Completing the square for a Coulomb-plus-quadratic potential in three dimensions

(a) A particle in three dimensions has H = −∇² + V with V = 9r² − 1/r (ħ²/2m = 1). E₀ is its lowest energy. Bound E₀ from below by factorizing H, and from above by a trial state.
(b) As in (a), with V = 9r² − 2/r.
(c) As in (a), with V = 9r² − 16/r.

Bounds are rounded outwards (lower ones down, upper ones up). Gaps, and the percentages by which bounds miss, come from the rounded numbers as printed.

(a) The ground state has no node, so work among radial states. Here ∇²ψ = ψ″ + 2ψ′/r, with weight r².

For real W(r), integrating ‖ψ′ + Wψ‖² by parts gives H = A†A + U, with A = d/dr + W and U = V + div W − W², where div W = W′ + 2W/r (it is enough to treat ψ that vanish near r = 0). As A†A ≥ 0, E₀ ≥ inf U, and a number lies under U if the difference can be written with no negative term.

With W = a, U = 9r² − a² + (2a − 1)/r, and inf U is largest near a = 1.87. For W = 2,
  div W = 4/r and W² = 4
  U = 9r² − 4 + 3/r
  r(U − 4) = 9r³ − 8r + 3 = 9r(r − 2/3)² + 12(r − 1/2)² ≥ 0
so E₀ ≥ 4.

With W = br + a, U = (9 − b²)r² − 2abr + 3b − a² + (2a − 1)/r, and inf U is largest near a = 0.500 and b = 2.65. For W = 8r/3 + 1/2,
  div W = 8 + 1/r and W² = 64r²/9 + 8r/3 + 1/4
  U = 17r²/9 − 8r/3 + 31/4
  U − 463/68 = 17r²/9 − 8r/3 + 16/17 = (17/9)(r − 12/17)² ≥ 0
so E₀ ≥ 463/68 > 6.808.

With W = kr + b + a/r, U = (9 − k²)r² − 2bkr − 2ak − b² + 3k + (−2ab + 2b − 1)/r + (a − a²)/r², and inf U is largest near a = 0.0203, b = 0.370 and k = 2.81. For W = 14r/5 + 3/8 + 3/(160r),
  div W = 42/5 + 3/(4r) + 3/(160r²) and W² = 196r²/25 + 21r/10 + 393/1600 + 9/(640r) + 9/(25600r²)
  U = 29r²/25 − 21r/10 + 13047/1600 − 169/(640r) + 471/(25600r²)
  r²(U − 691/100) = 29r⁴/25 − 21r³/10 + 1991r²/1600 − 169r/640 + 471/25600 = (29/25)(r² − 105r/116 + 1/8)² + (1/448)(r − 7/20)² + 139r²/81200 ≥ 0
so E₀ ≥ 691/100 = 6.91.

Upper bound. The mean energy of any trial state is at least E₀. The state ψ = e^(−a²r²/2) has ⟨rⁿ⁺²⟩/⟨rⁿ⟩ = (n + 3)/(2a²) and ⟨r⟩ = 2/(√π·a), and kinetic energy 3a²/2. So ⟨H⟩ = 3a²/2 + 27/(2a²) − 2a/√π, which has a minimum near a = 1.83, and a = 9/5 gives E₀ ≤ 243/50 + 25/6 − 18/(5√π) < 6.996.

So 6.910 ≤ E₀ ≤ 6.996, a gap of 1.7% of the kinetic energy (5.08). Numerically (uncertified) E₀ ≈ 6.9629. On the same scale the lower bounds 4.000, 6.808 and 6.910 miss it by 58%, 3.0% and 1.0%, and the upper by 0.65%. In the numerical state, and for the last W, ⟨A†A⟩ makes up 1% of E₀ − 691/100 and ⟨U − 691/100⟩ the other 99%.

(b) With W = a, U = 9r² − a² + (2a − 2)/r, and inf U is largest near a = 2.05. For W = 2,
  div W = 4/r and W² = 4
  U = 9r² − 4 + 2/r
  r(U − 13/6) = 9r³ − 37r/6 + 2 = 9r(r − 1/2)² + 9(r − 101/216)² + 167/5184 ≥ 0
so E₀ ≥ 13/6 > 2.166.

With W = br + a, U = (9 − b²)r² − 2abr + 3b − a² + (2a − 2)/r, and inf U is largest near a = 1.00 and b = 2.30. For W = 7r/3 + 1,
  div W = 7 + 2/r and W² = 49r²/9 + 14r/3 + 1
  U = 32r²/9 − 14r/3 + 6
  U − 143/32 = 32r²/9 − 14r/3 + 49/32 = (32/9)(r − 21/32)² ≥ 0
so E₀ ≥ 143/32 > 4.468.

With W = kr + b + a/r, U = (9 − k²)r² − 2bkr − 2ak − b² + 3k + (−2ab + 2b − 2)/r + (a − a²)/r², and inf U is largest near a = 0.0281, b = 0.805 and k = 2.56. For W = 41r/16 + 13/16 + 1/(40r),
  div W = 123/16 + 13/(8r) + 1/(40r²) and W² = 1681r²/256 + 533r/128 + 1009/1280 + 13/(320r) + 1/(1600r²)
  U = 623r²/256 − 533r/128 + 8831/1280 − 133/(320r) + 39/(1600r²)
  r²(U − 37/8) = 623r⁴/256 − 533r³/128 + 2911r²/1280 − 133r/320 + 39/1600 = (623/256)(r² − 533r/623 + 1/10)² + 4979r²/797440 + r/1280 + 1/25600 ≥ 0
so E₀ ≥ 37/8 = 4.625.

Upper bound. The state ψ = e^(−a²r²/2) has ⟨rⁿ⁺²⟩/⟨rⁿ⟩ = (n + 3)/(2a²) and ⟨r⟩ = 2/(√π·a), and kinetic energy 3a²/2. So ⟨H⟩ = 3a²/2 + 27/(2a²) − 4a/√π, which has a minimum near a = 1.96, and a = 2 gives E₀ ≤ 6 + 27/8 − 8/√π = 75/8 − 8/√π < 4.862.

So 4.625 ≤ E₀ ≤ 4.862, a gap of 4.0% of the kinetic energy (5.86). Numerically (uncertified) E₀ ≈ 4.7399. On the same scale the lower bounds 2.166, 4.468 and 4.625 miss it by 44%, 4.6% and 2.0%, and the upper by 2.1%. In the numerical state, and for the last W, ⟨A†A⟩ makes up 2% of E₀ − 37/8 and ⟨U − 37/8⟩ the other 98%.

(c) With W = a, U = 9r² − a² + (2a − 16)/r, and inf U is largest near a = 8.02. For W = 241/30,
  div W = 241/(15r) and W² = 58081/900
  U = 9r² − 58081/900 + 1/(15r)
  r(U + 767/12) = 9r³ − 139r/225 + 1/15 = 9r(r − 1/5)² + (18/5)(r − 11/81)² + 1/3645 ≥ 0
so E₀ ≥ −767/12 > −63.9167.

With W = br + a, U = (9 − b²)r² − 2abr + 3b − a² + (2a − 16)/r, and inf U is largest near a = 8.00 and b = 0.209. For W = r/4 + 8,
  div W = 3/4 + 16/r and W² = r²/16 + 4r + 64
  U = 143r²/16 − 4r − 253/4
  U + 637/10 = 143r²/16 − 4r + 9/20 = (80/9)(r − 9/40)² + 7r²/144 ≥ 0
so E₀ ≥ −637/10 = −63.7.

Upper bound. The state ψ = e^(−ar) has ⟨rⁿ⁺¹⟩/⟨rⁿ⟩ = (n + 3)/(2a), and kinetic energy a². So ⟨H⟩ = a² + 27/a² − 16a, which has a minimum near a = 8.05, and a = 97/12 gives E₀ ≤ 9409/144 + 3888/9409 − 388/3 < −63.5798.

So −63.7000 ≤ E₀ ≤ −63.5798, a gap of 0.19% of the kinetic energy (64.8). Numerically (uncertified) E₀ ≈ −63.58289. On the same scale the lower bounds −63.9167 and −63.7000 miss it by 0.52% and 0.18%, and the upper by 0.0048%. In the numerical state, and for the last W, ⟨A†A⟩ makes up under 1% of E₀ + 637/10 and ⟨U + 637/10⟩ the rest.